Weighted cluster bounds for the Hubbard model on the diamond-decorated square lattice at n = 1

Spin-½ electrons move on an infinite two-dimensional lattice with sites A, B, C, D and E in each cell. Each cell's bonds, with the far end's cell offset in brackets, are A–B, A–C, A–D, A–E, B–A(1,0), C–A(1,0), D–A(0,1), E–A(0,1). Coordination numbers are 8 for A, and 2 for B, C, D and E.

  H = −Σ_bonds t T_ij + Σ_sites (U/2) q_i²,

with T_ij = Σ_σ (c†_iσ c_jσ + h.c.) and q_i = n_i − 1. Here t = 1 and U = 2. There is n = 1 electron per site, and e is the ground-state energy per site. How well do clusters of 2 to 9 sites, and stars, bound e from below?

Bounds are rounded outwards (lower ones down, upper ones up), and levels are rounded down unless marked “about”. Unless stated otherwise, gaps and percentages come from the printed numbers.

Single bonds. Sharing each site's terms equally among its bonds writes H as a sum of two-site operators h.
  8 per cell (1 = A, 2 = B): h = −T_12 + 0.125 q_1² + 0.5 q_2². Its covalent and even ionic singlets form [[0, −2], [−2, 0.625]]. With N = 0 to 4 electrons the lowest levels are 0.625, 0.3125 − 0.0625√265 ≥ −0.7050, 0.3125 − 0.0625√1049 ≥ −1.7118, 0.3125 − 0.0625√265 ≥ −0.7050 and 0.625.
The minima add, so e ≥ 8 × (−1.7118)/5 ≥ −2.7389.

Stars. Give each site its own terms and half of each of its bonds. Its neighbours then enter through a single orbital 2, with hopping ½√(Σt²).
  A: Σt² = 8 × 1², so h = −√2 T_12 + q_1², with lowest levels 1, −1, 0.5 − 0.5√33 ≥ −2.3723, −1 and 1 for N = 0 to 4.
  B, C, D and E: Σt² = 2 × 1², so h = −√0.5 T_12 + q_1², with lowest levels 1, 0.5 − 0.5√3 ≥ −0.3661, −1, 0.5 − 0.5√3 ≥ −0.3661 and 1 for N = 0 to 4.
So e ≥ [−2.3723 + 4 × (−1.0000)]/5 ≥ −1.2745.

Upper bounds come from trial states. Uncorrelated sites, filled at random so as to minimize just the on-site terms, have energy 0. A Hartree–Fock state (local spins up to 0.40, a net spin of 0.30 per site) gives e ≤ −0.8253. Separate strips holding 7/8 of the bonds, in matrix-product states of bond dimension 50, give e ≤ −0.7441. A gap is the distance from a lower bound to −0.8253, relative to the energy 0.8253 gained over the uncorrelated sites.

Anderson's clusters. Averaging a ground state over the lattice's symmetries keeps its energy and gives equivalent terms equal means. The equivalent sites are B ~ C ~ D ~ E. So if a cluster operator h has the same total coefficient, for each type of term, as one cell of H, then 5e = ⟨h⟩, which is at least the lowest level λ of h over all sectors of particle number and Sᶻ. Particle–hole symmetry makes a chemical potential unnecessary. A cluster's means refer to the lowest state of h, or to a mixture if there are several. The table gives the lower bound on e when each total is shared equally, and when the shares are optimized. Sites are named by position, so B10 is site B of cell (1,0).
row | sites | shape | bonds | largest sector | equal weights | optimized | gap | seconds
(a) | A00 B00 C00 | path | 2 | 9 | −1.8979 | −1.8979 | 130% | <0.1
(b) | A00 B00 A10 | path | 2 | 9 | −1.8296 | −1.8296 | 122% | <0.1
(c) | A00 B00 C00 A10 | 4-ring | 4 | 36 | −1.2804 | −1.2804 | 55% | <0.1
(d) | A00 B00 C00 D00 A10 | 4-ring, one dangling site | 5 | 100 | −1.4102 | −1.2638 | 53% | 0.1
(e) | A00 B00 C00 D00 E00 A01 | 4-ring, two dangling sites | 6 | 400 | −1.3372 | −1.2468 | 51% | 0.2
(f) | A00 B00 C00 D00 A01 A10 | 4-ring, two dangling sites | 6 | 400 | −1.3919 | −1.2631 | 53% | 0.3
(g) | A00 B00 C00 D00 E00 A01 A10 | two 4-rings | 8 | 1225 | −1.2120 | −1.1628 | 41% | 0.5
(h) | A00 B00 C00 D00 E00 A01 B01 A10 | two 4-rings, one dangling site | 9 | 4900 | −1.2668 | −1.1626 | 41% | 4
(i) | A01 B01 C01 A10 D10 E10 A11 B11 | two 4-rings, one dangling site | 9 | 4900 | −1.2532 | −1.1188 | 36% | 3
(j) | A00 B00 C00 D00 E00 A01 B01 C01 A10 | two 4-rings, two dangling sites | 10 | 15876 | −1.2362 | −1.1608 | 41% | 25
With equal weights (d), (e), (f), (h), (i) and (j) each lose to some smaller cluster. Optimized, (g) with 7 sites beats every equal-weight row.

Number the sites as listed, from 1. Row (d) has bonds 12 13 14 25 35. Its optimized weights round to
  h = −4.03(T_12 + T_13)/2 − 0.14 T_14 − 3.83(T_25 + T_35)/2 + 0.65 q_1² + 0.35 q_5² + 4.03(q_2² + q_3²)/2 − 0.03 q_4².
With 0, 1, 2, … electrons the lowest levels are about 5.00, −0.27, −4.96, −5.98, −6.315, −6.319, −6.315, −5.98, −4.96, −0.27, 5.00. The proved minimum gives e ≥ −6.3190/5 = −1.2638.

Row (e) has bonds 12 13 14 15 46 56. Its optimized weights round to
  h = −0.86(T_12 + T_13)/2 − 4(T_14 + T_15)/2 − 3.14(T_46 + T_56)/2 + 0.78 q_1² + 0.22 q_6² + 0.23(q_2² + q_3²)/2 + 3.77(q_4² + q_5²)/2.
The levels are about 5.00, 0.09, −4.26, −5.23, −5.78, −6.17, −6.234, −6.17, −5.78, −5.23, −4.26, 0.09, 5.00. The proved minimum gives e ≥ −6.2339/5 ≥ −1.2468.

Row (i) has bonds 12 13 27 37 45 46 57 67 78. In its certificate, h is the sum over rows of the coefficient times the average of the operators.
operators | equal share | mean at equal shares (uncertified) | optimized coefficient, rounded
T_ij, total −8:
  T_12, T_13, T_45, T_46 | 4/9 | 1.20 | −1.08
  T_27, T_37, T_57, T_67 | 4/9 | 0.63 | −5.72
  T_78 | 1/9 | 1.45 | −1.2
q_i² on A, total 1:
  q_1², q_4² | 2/3 | 0.40 | −0.31
  q_7² | 1/3 | 0.44 | 1.31
q_i² on B, C, D and E, total 4:
  q_2², q_3², q_5², q_6² | 4/5 | 0.28 | 3.35
  q_8² | 1/5 | 0.32 | 0.65
The levels are about 5.00, 0.81, −2.71, −3.55, −4.34, −4.95, −5.46, −5.595, −5.594, −5.595, −5.46, −4.95, −4.34, −3.55, −2.71, 0.81, 5.00. The proved minimum gives e ≥ −5.5946/5 ≥ −1.1190. A separate certificate, not shown, has less rounded coefficients, and its own minimum over all particle numbers gives −1.1188. Equal weights let ⟨T_78⟩ exceed ⟨T_27⟩ by 0.82, and the optimum brings both to about 0.87.

Reweighting (i) gains 0.1344, or 31% of its gap at equal weights. By the unrounded bounds of separate runs, reweighting only T_ij gives 77% of that gain and only q_i² gives 1%.

The gap 0.2935 of (i) splits among the terms of H by the difference of their uncertified means:
term | coefficient per site | mean in the bound | in the best trial state | part of the gap
T_ij | −1.6 | 0.87342 | 0.66466 | 0.3340
q_i² on A | 0.2 | 0.43580 | 0.47811 | 0.0085
q_i² on B, C, D and E | 0.8 | 0.23946 | 0.17815 | −0.0490

Result: −1.1188 ≤ e ≤ −0.8253, a gap of 36%. The lower bound comes from the separate certificate for row (i).